Ising model on the lattice of coupled ladders, with J₁, J₁′, J₂, J₃ and J₅

The infinite lattice of coupled ladders has sites (0,0), (3,0), repeated with periods (0,3) and (7,0), with metric R² = x² + y². Each site has a spin σ = ±1, and H = Σ J σᵢσⱼ, counting each pair once, with couplings labelled by symmetry class.

class | R² | example | pairs per site
1 | 9 | (0,0) to (0,3) | 1
1′ | 9 | (0,0) to (3,0) | 1/2
2 | 16 | (−4,0) to (0,0) | 1/2
3 | 18 | (0,0) to (3,3) | 1
5 | 36 | (0,0) to (0,6) | 1

Bound the ground-state energy per site, E₀, for (J₁, J₁′, J₂, J₃, J₅) = (8, −5, −2, 5, 9), (−3, −2, 1, 1, 1), (3, −2, 1, 1, 1) and (5, 5, −2, 2, 2).

With spatial averages C = ⟨σᵢσⱼ⟩, the energy per site is E = J₁C₁ + (1/2)J₁′C₁′ + (1/2)J₂C₂ + J₃C₃ + J₅C₅. An inequality that holds in every state of a small cluster can be averaged over all the cluster's symmetry images. That makes it a linear constraint on these moments in any configuration, periodic or not. Below, a, b, c, … are the values on a cluster's sites, in order, and brackets give the classes of their pairs. Each step adds a constraint that the last optimum violates, and minimizes E again. The steps were picked from a wider search, with the final certificate known.

For (8, −5, −2, 5, 9), E = 8C₁ − (5/2)C₁′ − C₂ + 5C₃ + 9C₅. Term by term, E ≥ −51/2 at the moments (C₁, C₁′, C₂, C₃, C₅) = (−1, 1, 1, −1, −1).
On the straight row a (0,−3), b (0,0), c (0,3) [ab, bc in class 1; ac in 5], ⟨(a+b+c)²⟩ = 3 + 4C₁ + 2C₅ ≥ 1, as the sum is odd, so L₁ = 1 + 2C₁ + C₅ ≥ 0. It was −2 at the last optimum; now linear programming gives E ≥ −35/2 at (0, 1, 1, −1, −1).
On the right triangle a (0,−3), b (3,0), c (0,3) [ab, bc in 3; ac in 5], (a+b+c)² ≥ 1 gives L₂ = 1 + 2C₃ + C₅ ≥ 0. It was −2; now E ≥ −25/2 at (0, 1, 1, 0, −1).
The certificate is E + 25/2 = 4L₁ + (5/2)L₂ + (5/2)(1 − C₁′) + (1 − C₂) + (5/2)(1 + C₅), in which no term is negative. From above, a search of periodic cells suggests σ = −1 only where y ≡ 0, 1 mod 4 (8-site cell). Per cell 4 of 8, 0 of 4, 0 of 4, 4 of 8 and 8 of 8 pairs are antiparallel, which matches the optimum, so E₀ = −25/2.
Relative to the ordering energy (a uniformly random configuration’s energy minus this one’s), 25/2, the gap went 104%, 40%, 0, and dropping one constraint reopens it to 64% (L₁) or 40% (L₂). For general couplings the multipliers are J₁/2 on L₁, J₃/2 on L₂, −J₁′/2 on (1 − C₁′), −J₂/2 on (1 − C₂) and (2J₅ − J₁ − J₃)/2 on (1 + C₅). Varying J₁′ alone, the proof holds for J₁′ ≤ 0. Above 0 the structure is beaten by σ = −1 only where 2x + y ≡ 0, 1 mod 4 (8-site cell), with moments (0, −1, 1, 0, −1).

For (−3, −2, 1, 1, 1), E = −3C₁ − C₁′ + (1/2)C₂ + C₃ + C₅. With L₁ and L₂, E ≥ −11/2 at (1, 1, −1, 0, −1).
On the sites of L₁, (a−b+c)² ≥ 1 gives L₃ = 1 − 2C₁ + C₅ ≥ 0. It was −2; now E ≥ −9/2 at (1, 1, −1, −1, 1).
On (0,0), (3,0), (0,3) [ac in 1; ab in 1′; bc in 3], (b+c−a)² ≥ 1 gives L₄ = 1 − C₁ − C₁′ + C₃ ≥ 0. It was −2; now E ≥ −5/2 at (1, 1, −1, 1, 1).
The certificate is E + 5/2 = L₃ + L₄ + (1/2)(1 + C₂). Take σ = −1 only where x ≡ 0 mod 7 (2-site cell). Per cell 0 of 2, 1 of 1, 1 of 1, 2 of 2 and 0 of 2 pairs are antiparallel, and the moments are (1, −1, −1, −1, 1), so E₀ = −5/2.
Relative to the ordering energy, 5/2, the gap went 120%, 80%, 0, and dropping one constraint reopens it to 80% (L₃) or 80% (L₄).

For (3, −2, 1, 1, 1), E = 3C₁ − C₁′ + (1/2)C₂ + C₃ + C₅. With L₁ to L₄, E ≥ −9/2 at (−1, 1, −1, −1, 1).
The certificate is E + 9/2 = L₁ + (1 + C₁) + (1 − C₁′) + (1/2)(1 + C₂) + (1 + C₃). Take σ = −1 only where x + 7y ≡ 0, 3 mod 14 (4-site cell). Per cell 4 of 4, 0 of 2, 2 of 2, 4 of 4 and 0 of 4 pairs are antiparallel, which matches the optimum, so E₀ = −9/2.
Relative to the ordering energy, 9/2, dropping one constraint reopens the gap to 22% (L₁). As C₅ = 1 + L₁ − 2(1 + C₁), and C₅ ≤ 1 always, any configuration within ε of E₀ has 1 − 2ε ≤ C₅ ≤ 1.

For (5, 5, −2, 2, 2), E = 5C₁ + (5/2)C₁′ − C₂ + 2C₃ + 2C₅. With L₁ to L₄, E ≥ −17/2 at (−1, −1, 1, −1, 1).
On the sites of L₄, (a+b+c)² ≥ 1 gives L₅ = 1 + C₁ + C₁′ + C₃ ≥ 0. It was −2; now E ≥ −11/2 at (0, −1, 1, 0, −1).
The certificate is E + 11/2 = (3/2)L₁ + 2L₅ + (1/2)(1 + C₁′) + (1 − C₂) + (1/2)(1 + C₅). Take σ = −1 only where 2x + y ≡ 0, 1 mod 4 (8-site cell). Per cell 4 of 8, 4 of 4, 0 of 4, 4 of 8 and 8 of 8 pairs are antiparallel, which matches the optimum, so E₀ = −11/2.
Relative to the ordering energy, 11/2, the gap went 55%, 0, and dropping one constraint reopens it to 55% (L₁) or 55% (L₅). For general couplings the multipliers are (J₁ − J₃)/2 on L₁, J₃ on L₅, (J₁′ − 2J₃)/2 on (1 + C₁′), −J₂/2 on (1 − C₂) and (J₃ + 2J₅ − J₁)/2 on (1 + C₅). Varying J₅ alone, the proof holds for J₅ ≥ 3/2. Below 3/2 the structure is beaten by σ = −1 only where x + y ≡ 0 mod 2 (4-site cell), with moments (−1, −1, 1, 1, 1).

The searches whose results were kept took 0.5 s.